Nucleation of superconductivity at a surface in a stepped magnetic field

The linearized Ginzburg–Landau operator H = −∂²/∂x² + (−i∂/∂y − A(x))² acts in the continuum half-plane, with ∂ψ/∂x = 0 at x = 0. The field B = A′ is 0 for 0 < x < 1.5, 2 for 1.5 < x < 2 and 1 for x > 2, and A(0) = 0. Enclose E, the bottom of the spectrum.

Bounds are rounded outwards (lower ones down, upper ones up), and the least values of G and the parabolas' minima are rounded down. Gaps come from the printed numbers.

Here A = 0, 2x − 3 and x − 1 in turn. For ψ = e^(iky)f(x), the potential for f is (A − k)², with lowest level E(k).

From above, take f = 15 − 2x − x² on 0 < x < 3, and 0 elsewhere.
x | ∫f² | ∫f′² | ∫Af² | ∫A²f²
0 to 1.5 | 39573/160 | 39/2 | 0 | 0
1.5 to 2 | 17153/480 | 91/6 | 3061/192 | 33587/3360
2 to 3 | 263/15 | 148/3 | 221/10 | 999/35
The best k is ⟨A⟩ ≈ 0.1266, with energy 0.2794 + 0.1282 − 0.0160, so E ≤ 0.392.

At k = 0.1, for any continuous F, expanding ∫(f′ + Ff)² ≥ 0 bounds E(k) by the least of G = F′ − F² + (A − 0.1)².
x | F | G | least
0 to 0.25 | 0.28x | 0.29 − 0.0784x² | 0.285
0.25 to 0.5 | −0.01 + 0.32x | 0.3299 + 0.0064x − 0.1024x² | 0.307
0.5 to 0.75 | −0.03 + 0.36x | 0.3691 + 0.0216x − 0.1296x² | 0.312
0.75 to 1 | −0.06 + 0.4x | 0.4064 + 0.048x − 0.16x² | 0.294
1 to 1.25 | −0.18 + 0.52x | 0.4976 + 0.1872x − 0.2704x² | 0.309
1.25 to 1.5 | −0.38 + 0.68x | 0.5456 + 0.5168x − 0.4624x² | 0.280
1.5 to 1.75 | −0.68 + 0.88x | 10.0276 − 11.2032x + 3.2256x² | 0.299
1.75 to 2 | −0.68 + 0.88x | 10.0276 − 11.2032x + 3.2256x² | 0.300
above 2 | −0.72 + 0.9x | 1.5916 − 0.904x + 0.19x² | 0.516
The boundary term has the right sign, as F(0) = 0 ≥ 0, so E(0.1) ≥ 0.280, against an uncertified estimate of 0.342.

Outside −2.5 ≤ k ≤ 3.5, |A − k| ≥ 2.5 for 0 ≤ x ≤ 2. Any zero of A − k then has 2.5 magnetic lengths of uniform field on each side. Cut out with Neumann ends, that oscillator starts above 0.98|B|, and the potential is higher everywhere else, so E(k) ≥ 0.98. In between, E(k) − k² is a minimum of functions linear in k, so it's concave and lies above its chords. Fine step potentials bound E(k) at each node:
k | E(k) ≥ | parabola below E back to the last node (rounded) | its minimum
−2.5 | 6.797 | – | –
0.1 | 0.342 | k² − 0.0827k + 0.3403 | 0.338 at 0.04
0.3 | 0.375 | k² − 0.2350k + 0.3555 | 0.341 at 0.12
1 | 0.875 | k² − 0.5857k + 0.4607 | 0.375 at 0.3
2.2 | 1.025 | k² − 3.0750k + 2.9500 | 0.586 at 1.54
3.5 | 1.000 | k² − 5.7192k + 8.7673 | 0.589 at 2.86
The weakest stretch, −2.5 to 0.1, gives E ≥ 0.338.

Finite elements at k = 0.101 give E ≤ 0.342322. Adding nodes where the bound is weakest, with each E(k) bounded to five places:
nodes | weakest k | lower | gap/max abs(B) | seconds
2 | 0.98 | −5.4 | 2.9 | 0.4
4 | 0.10 | 0.05 | 0.15 | 0.7
7 | 0.08 | 0.34177 | 2.8e-4 | 1
9 | 0.09 | 0.342274 | 2.4e-5 | 1
With 9 nodes, the parabolas stay above the unrounded upper bound outside [0, 0.14], so any minimizing k lies there.

At k = 0.101, ⟨x⟩ ≈ 0.84, ⟨(A − k)²⟩ ≈ 0.0941 and E″ ≈ 1.7, and the regions hold 0.8524, 0.1042 and 0.0434 of the state (uncertified). The band dips at least 0.657 below the bulk Landau level 1.